The saturation field of the two-orbital Kanamori model on the triangular lattice

Spin-½ electrons move on an infinite two-dimensional lattice. Each site i also has a second orbital, labelled i′. The bond vectors, in the lattice basis, are (1,0), (0,1), (1,1). Each site has six bonds.

  H = Σ_bonds [−t T_ij − t′ T_i′j′] + Σ_sites [U d_i + U₂ d_i′ + U′ n_i n_i′ − J_H(2 S_i·S_i′ + (1/2) n_i n_i′ − P_ii′)],

with T_ij = Σ_σ (c†_iσ c_jσ + h.c.), n_i = n_i↑ + n_i↓, d_i = n_i↑ n_i↓, S_i the spin at i and P_ij = c†_i↑ c†_i↓ c_j↓ c_j↑ + h.c. Here t = 1, t′ = 0.5, U = 4, U₂ = 4, U′ = 2 and J_H = 1. There are n = 2 electrons per site. A field adds −ω times the total Sᶻ. What is the least ω = ω_c at which the state with all spins up is a ground state?

Bounds are rounded outwards (lower ones down, upper ones up), and Lanczos's values of Δ up; a tiny safety margin can shift even round values. Percentages come from the printed bounds.

A lower bound on ω_c. The polarized state cannot hop, and is an eigenstate of H with energy 1 per site. If one flipped spin changes H by Δ, a dilute gas of them wins for ω < −Δ. Apply 3 S⁻_i + S⁻_i′, summed over the cells R with phase exp(ik·R) at k = (0, π). Lanczos's recursion from this state has the diagonal elements 0.4, 5049/965, ≈5.0421, ≈4.7147, ≈5.1318 and squared couplings 15.44, ≈18.994, ≈16.118, ≈17.581. Numbers marked ≈ are rounded from exact fractions, which the later steps use. Two vectors give Δ ≤ −1.7966, and further ones −2.5351, −2.8392 and −3.0013.
A larger basis has every configuration, up to translation, that H reaches in a few steps from a flip within one site. With 148 of them, the lowest Δ is about 0.000 at k = (0, 0), −1.349 at (0, π/2), −2.967 at (0, π), −0.590 at (π/3, −π/3), −2.169 at (2π/3, −2π/3), −3.692 at (2π/3, 2π/3) and −3.215 at (π, π/2). At k = (2π/3, 2π/3) the proved bounds are:
steps | configurations | ω_c is at least
1 | 28 | 2.4434
2 | 76 | 3.3502
3 | 148 | 3.6921
4 | 244 | 3.8466
6 | 508 | 3.9707
8 | 868 | 4.0146
The flip can also fall apart. A hole at k = (2π/3, 2π/3) changes H by at most −3.9999, and a distant down electron at k = (0, 0) by at most 0.0000, so ω_c ≥ 3.9999, which is no better.

An upper bound. Spread the terms of one cell of H − ωSᶻ − μ Σ (n_i + n_i′) over equivalent places in a cluster operator h. The whole is then a positive sum of symmetric copies of h, so if all spins up is lowest in each, it is an exact ground state. The table has the least ω for which this was proved, with each type of term's total shared equally and with the shares optimized. Sites are named by position, so 10 is the site at (1,0).
row | sites | bonds | equal weights | optimized | excess over 4.0146 | seconds
(a) | 00 01 | 1 | 9.242 | 9.242 | 130% | <0.1
(b) | 00 01 11 | 3 | 5.745 | 5.745 | 43% | 0.3
(c) | 00 01 10 11 | 5 | 6.192 | 5.400 | 35% | 10

Row (a), with sites numbered from 1 as listed, has bonds 12. At ω = 9.25 and μ = 4.615, take
  h = −3 T_12 − 1.5 T_1′2′ + (P_11′ + P_22′)/2 − 2(S_1·S_1′ + S_2·S_2′)/2 + 4(d_1 + d_2)/2 + 4(d_1′ + d_2′)/2 + 1.5(n_1 n_1′ + n_2 n_2′)/2 − 4.615(n_1 + n_2)/2 − 4.615(n_1′ + n_2′)/2 − 9.25(Sᶻ_1 + Sᶻ_2)/2 − 9.25(Sᶻ_1′ + Sᶻ_2′)/2.
All spins up has −17.48. With Sᶻ lower by ½, 1, 3/2, … the lowest levels exceed that by about 0.005, 0.004, 1.25, 2.43, 5.88, 9.25, 13.88, 18.50. So ω_c ≤ 9.25. The table's 9.242 has a separate certificate, not shown, with less rounded coefficients.

Row (b) has bonds 12 13 23. At ω = 5.75 and μ = 2.864, take
  h = −3(T_12 + T_13 + T_23)/3 − 1.5(T_1′2′ + T_1′3′ + T_2′3′)/3 + (P_11′ + P_22′ + P_33′)/3 − 2(S_1·S_1′ + S_2·S_2′ + S_3·S_3′)/3 + 4(d_1 + d_2 + d_3)/3 + 4(d_1′ + d_2′ + d_3′)/3 + 1.5(n_1 n_1′ + n_2 n_2′ + n_3 n_3′)/3 − 2.864(n_1 + n_2 + n_3)/3 − 2.864(n_1′ + n_2′ + n_3′)/3 − 5.75(Sᶻ_1 + Sᶻ_2 + Sᶻ_3)/3 − 5.75(Sᶻ_1′ + Sᶻ_2′ + Sᶻ_3′)/3.
All spins up has −10.478. The levels exceed that by about 0.004, 0.002, 0.18, 0.82, 1.24, 1.99, 3.16, 4.66, 5.93, 7.67, 9.59, 11.50. So ω_c ≤ 5.75. The table's 5.745 has a separate certificate.

Row (c) has bonds 12 13 14 24 34. At ω = 5.41 and μ = 2.5, take
  h = −2.002(T_12 + T_13 + T_24 + T_34)/4 − 0.998 T_14 − 1.017(T_1′2′ + T_1′3′ + T_2′4′ + T_3′4′)/4 − 0.483 T_1′4′ + 0.695(P_11′ + P_44′)/2 + 0.305(P_22′ + P_33′)/2 − 1.711(S_1·S_1′ + S_4·S_4′)/2 − 0.289(S_2·S_2′ + S_3·S_3′)/2 + 3.031(d_1 + d_4)/2 + 0.969(d_2 + d_3)/2 + 3.295(d_1′ + d_4′)/2 + 0.705(d_2′ + d_3′)/2 + 0.605(n_1 n_1′ + n_4 n_4′)/2 + 0.895(n_2 n_2′ + n_3 n_3′)/2 − 1.367(n_1 + n_4)/2 − 1.133(n_2 + n_3)/2 − 1.579(n_1′ + n_4′)/2 − 0.921(n_2′ + n_3′)/2 − 3.467(Sᶻ_1 + Sᶻ_4)/2 − 1.943(Sᶻ_2 + Sᶻ_3)/2 − 4.426(Sᶻ_1′ + Sᶻ_4′)/2 − 0.984(Sᶻ_2′ + Sᶻ_3′)/2.
All spins up has −9.41. The levels exceed that by about 0.04, 0.002, 0.05, 0.23, 0.32, 0.59, 0.81, 1.30, 1.67, 2.74, 3.59, 4.76, 6.40, 7.52, 9.50, 10.82. So ω_c ≤ 5.41. The table's 5.400 has a separate certificate.

Row (c) is best, and equal weights reach only 5.745. Result: 4.0146 ≤ ω_c ≤ 5.4. So no larger complex can lie more than 1.3854 per flip below the best of the trial states. The upper bound comes from the separate certificate for row (c).